Handy–Bessis bounds for the potential 0.5/r − 0.5r³ + 0.1r⁴ (three dimensions, ℓ = 0)

A particle in three dimensions has H = p² + V(r), with V = 0.5/r − 0.5r³ + 0.1r⁴ and ħ = 2m = 1. Its angular momentum is ℓ = 0. Bound the lowest level of this sector, E₀.

Bounds, including derived ones, are rounded outwards (lower ones down, upper ones up). Widths and widening factors come from the printed numbers.

The reduced radial function u obeys −u″ + Uu = Eu, with U = V, and vanishes at the origin like r. The lowest state has no node, so μₜ = ∫rᵗ Gu dr, with G = r, are the moments of a positive measure. For a test function Gh, (H − E)Gh = GR with
  R = −h″ − 2r⁻¹h′ + (0.1r⁴ − 0.5r³ + 0.5r⁻¹ − E)h.
At E = E₀, ∫GRu dr = 0. Taking h = rᵗ gives
  0.1μₜ₊₄ − 0.5μₜ₊₃ − Eμₜ + 0.5μₜ₋₁ − t(t + 1)μₜ₋₂ = 0
With μ₀ = 1, in terms of E, μ₁, μ₋₁, μ₂ and μ₃,
  μ₄ = 10E − 5μ₋₁ + 5μ₃
  μ₅ = −5 + 50E + 10Eμ₁ − 5μ₋₁ + 25μ₃
  μ₆ = 35 + 250E − 5μ₁ + 50Eμ₁ − 25μ₋₁ + 10Eμ₂ + 125μ₃
  μ₇ = 175 + 1250E + 95μ₁ + 250Eμ₁ − 125μ₋₁ − 5μ₂ + 50Eμ₂ + 625μ₃ + 10Eμ₃

Their Hankel matrix must be positive, also when weighted by r⁻¹. For instance,
  μ₂μ₄ − μ₃² = 10Eμ₂ + 5μ₂μ₃ − 5μ₂μ₋₁ − μ₃² ≥ 0
  μ₃μ₅ − μ₄² = −100E² − 5μ₃ − 50Eμ₃ + 100Eμ₋₁ + 10Eμ₁μ₃ + 45μ₃μ₋₁ − 25μ₋₁² ≥ 0
Where that fails, some h has R > 0, which the integral above forbids at E₀. At E = −5.6,
  h = r⁴ − 14r³ + 68r² − 135r + 104
  h′ = 4r³ − 42r² + 136r − 135
  h″ = 12r² − 84r + 136
  R = 0.1r⁸ − 1.9r⁷ + 13.8r⁶ − 47.5r⁵ + 83.5r⁴ − 129.9r³ + 353.8r² − 554r + 106.9 + 322r⁻¹
R is positive for r > 0, with minimum 1.1 at r ≈ 3.71. As h > 0 too, the local energy E + R/h exceeds E, and E₀ > −5.6 (Barta).
At E = −4.3,
  h = r⁶ − 21r⁵ + 175r⁴ − 737r³ + 1663r² − 1960r + 976
  h′ = 6r⁵ − 105r⁴ + 700r³ − 2211r² + 3326r − 1960
  h″ = 30r⁴ − 420r³ + 2100r² − 4422r + 3326
  R = 0.1r¹⁰ − 2.6r⁹ + 28r⁸ − 161.2r⁷ + 539.1r⁶ − 1117.3r⁵ + 1777.6r⁴ − 2939.6r³ + 3282.4r² + 1247.5r − 6761.2 + 4408r⁻¹
R is positive for r > 0, with minimum 1.2 at r ≈ 2.96. Here h changes sign at r ≈ 2.10 and 4.95. Kept only where h < 0, so that hR < 0, the test function is a trial state of energy below E, so E₀ < −4.3.
The table has the best bounds found as more moments are used, each with an exactly checked h. Diagonalization guides the search for E. The interval's width is relative to the first excitation energy in this sector, E₁ − E₀ ≈ 2.95.

moments up to | matrix size | E₀ | width | seconds
r⁴ | 3 | ≥ −6.5 | — | 0.02
r⁶ | 4 | ≥ −6.4 | — | 0.04
r⁸ | 5 | [−5.4, −0.9] | 1.5 | 0.05
r¹⁰ | 6 | [−5.4, −4.45] | 0.32 | 0.05
r¹² | 7 | [−4.96, −4.45] | 0.17 | 0.06
r¹⁴ | 8 | [−4.94, −4.77] | 0.058 | 0.08
r¹⁶ | 9 | [−4.862, −4.801] | 0.021 | 0.09
r²⁰ | 11 | [−4.8398, −4.8323] | 0.0025 | 0.1
r²⁴ | 13 | [−4.83612, −4.83538] | 2.5×10⁻⁴ | 0.2
r²⁸ | 15 | [−4.835670, −4.835606] | 2.2×10⁻⁵ | 0.3
r³² | 17 | [−4.8356264, −4.8356214] | 1.7×10⁻⁶ | 0.5
r⁴⁰ | 21 | [−4.83562256, −4.83562252] | 1.4×10⁻⁸ | 0.8

With moments up to r¹⁴: leaving out the matrix weighted by r⁻¹ widens the interval to [−4.98, −4.2], by a factor of 4.6. Any positive factor may multiply both the measure and the test function, which changes the recursion. With moments up to r¹⁴, and factors scaled to the diagonalized state's size:

factor | E₀ | width
exp(−0.2r) | [−4.92, −4.72] | 0.068
exp(−0.4r) | [−4.90, −4.68] | 0.075
exp(−r) | [−4.97, −4.70] | 0.092
exp(−0.02r²) | [−4.91, −4.75] | 0.054
exp(−0.06r²) | [−4.872, −4.73] | 0.048
exp(−0.15r²) | [−4.90, −4.803] | 0.033

With the factor exp(−0.15r²),
  R = −h″ + (0.6r − 2r⁻¹)h′ + (0.1r⁴ − 0.5r³ − 0.09r² + 0.9 + 0.5r⁻¹ − E)h
  0.1μₜ₊₄ − 0.5μₜ₊₃ − 0.09μₜ₊₂ + [0.3(2t + 3) − E]μₜ + 0.5μₜ₋₁ − t(t + 1)μₜ₋₂ = 0
At E = −5.2,
  h = r⁶ − 18r⁵ + 125r⁴ − 430r³ + 794r² − 760r + 310
  h′ = 6r⁵ − 90r⁴ + 500r³ − 1290r² + 1588r − 760
  h″ = 30r⁴ − 360r³ + 1500r² − 2580r + 1588
  R = 0.1r¹⁰ − 2.3r⁹ + 21.41r⁸ − 103.88r⁷ + 292.85r⁶ − 597.6r⁵ + 1351.04r⁴ − 2881.1r³ + 3053.3r² + 465r − 3253 + 1675r⁻¹
R is positive for r > 0, with minimum 3.2 at r ≈ 2.52. Also h > 0, so E₀ > −5.2.
At E = −4.6,
  h = r⁸ − 26r⁷ + 280r⁶ − 1630r⁵ + 5650r⁴ − 12120r³ + 15960r² − 12070r + 4160
  h′ = 8r⁷ − 182r⁶ + 1680r⁵ − 8150r⁴ + 22600r³ − 36360r² + 31920r − 12070
  h″ = 56r⁶ − 1092r⁵ + 8400r⁴ − 32600r³ + 67800r² − 72720r + 31920
  R = 0.1r¹² − 3.1r¹¹ + 40.91r¹⁰ − 300.66r⁹ + 1365.1r⁸ − 4142r⁷ + 9610.5r⁶ − 20355.2r⁵ + 37074.6r⁴ − 37744.7r³ − 12502.4r² + 79793r − 78915 + 26220r⁻¹
R is positive for r > 0, with minimum 3.2 at r ≈ 3.21. Here h changes sign at r ≈ 1.91 and 5.28, so E₀ < −4.6.

moments up to | E₀ with this factor | width | seconds
r⁴ | ≥ −6.9 | — | 0.01
r⁶ | [−5.8, 0.1] | 2.0 | 0.02
r⁸ | [−5.7, −4.0] | 0.58 | 0.03
r¹⁰ | [−5.07, −4.1] | 0.33 | 0.03
r¹² | [−4.96, −4.66] | 0.10 | 0.04
r¹⁴ | [−4.90, −4.803] | 0.033 | 0.05
r¹⁶ | [−4.843, −4.810] | 0.011 | 0.06
r²⁰ | [−4.8366, −4.8339] | 9.2×10⁻⁴ | 0.1
r²⁴ | [−4.83576, −4.83554] | 7.5×10⁻⁵ | 0.2
r²⁸ | [−4.835634, −4.8356196] | 4.9×10⁻⁶ | 0.3
r³² | [−4.8356232, −4.83562232] | 3.0×10⁻⁷ | 0.3
r⁴⁰ | [−4.83562254, −4.83562253] | 3.4×10⁻⁹ | 0.6

Let E* be the lowest level for ℓ = 1. With test functions r² exp(−0.15r²) h,
  R = −h″ + (0.6r − 4r⁻¹)h′ + (0.1r⁴ − 0.5r³ − 0.09r² + 1.5 + 0.5r⁻¹ − E)h
  0.1μₜ₊₄ − 0.5μₜ₊₃ − 0.09μₜ₊₂ + [0.3(2t + 5) − E]μₜ + 0.5μₜ₋₁ − t(t + 3)μₜ₋₂ = 0
  μ₄ = −15 + 10E − 5μ₋₁ + 0.9μ₂ + 5μ₃
  μ₅ = −80 + 50E − 21μ₁ + 10Eμ₁ + 15μ₋₁ + 4.5μ₂ + 25.9μ₃
  μ₆ = −313.5 + 259E − 110μ₁ + 50Eμ₁ + 70.5μ₋₁ − 3.69μ₂ + 10Eμ₂ + 134μ₃
At E = −4.84,
  h = r⁶ − 18r⁵ + 129r⁴ − 476r³ + 974r² − 1060r + 491
  h′ = 6r⁵ − 90r⁴ + 516r³ − 1428r² + 1948r − 1060
  h″ = 30r⁴ − 360r³ + 1548r² − 2856r + 1948
  R = 0.1r¹⁰ − 2.3r⁹ + 21.81r⁸ − 110.48r⁷ + 333.73r⁶ − 717.78r⁵ + 1555.9r⁴ − 3240.24r³ + 3449.77r² + 1698.6r − 7157.06 + 4485.5r⁻¹
R is positive for r > 0, with minimum 0.66 at r ≈ 2.76. Also h > 0, so E* > −4.84.
At E = −4,
  h = r⁶ − 40r⁵ + 600r⁴ − 3700r³ + 10480r² − 14300r + 7660
  h′ = 6r⁵ − 200r⁴ + 2400r³ − 11100r² + 20960r − 14300
  h″ = 30r⁴ − 800r³ + 7200r² − 22200r + 20960
  R = 0.1r¹⁰ − 4.5r⁹ + 79.91r⁸ − 666.4r⁷ + 2853.1r⁶ − 6676.5r⁵ + 11638.8r⁴ − 27653r³ + 50876.6r² − 15390r − 69820 + 61030r⁻¹
R is positive for r > 0, with minimum 17 at r ≈ 4.48. Here h changes sign at r ≈ 1.57 and 4.78, so E* < −4.
Moments up to r⁴⁰ put E* in [−4.66630833, −4.66630832], and E* − E₀ in [0.16931420, 0.16931422].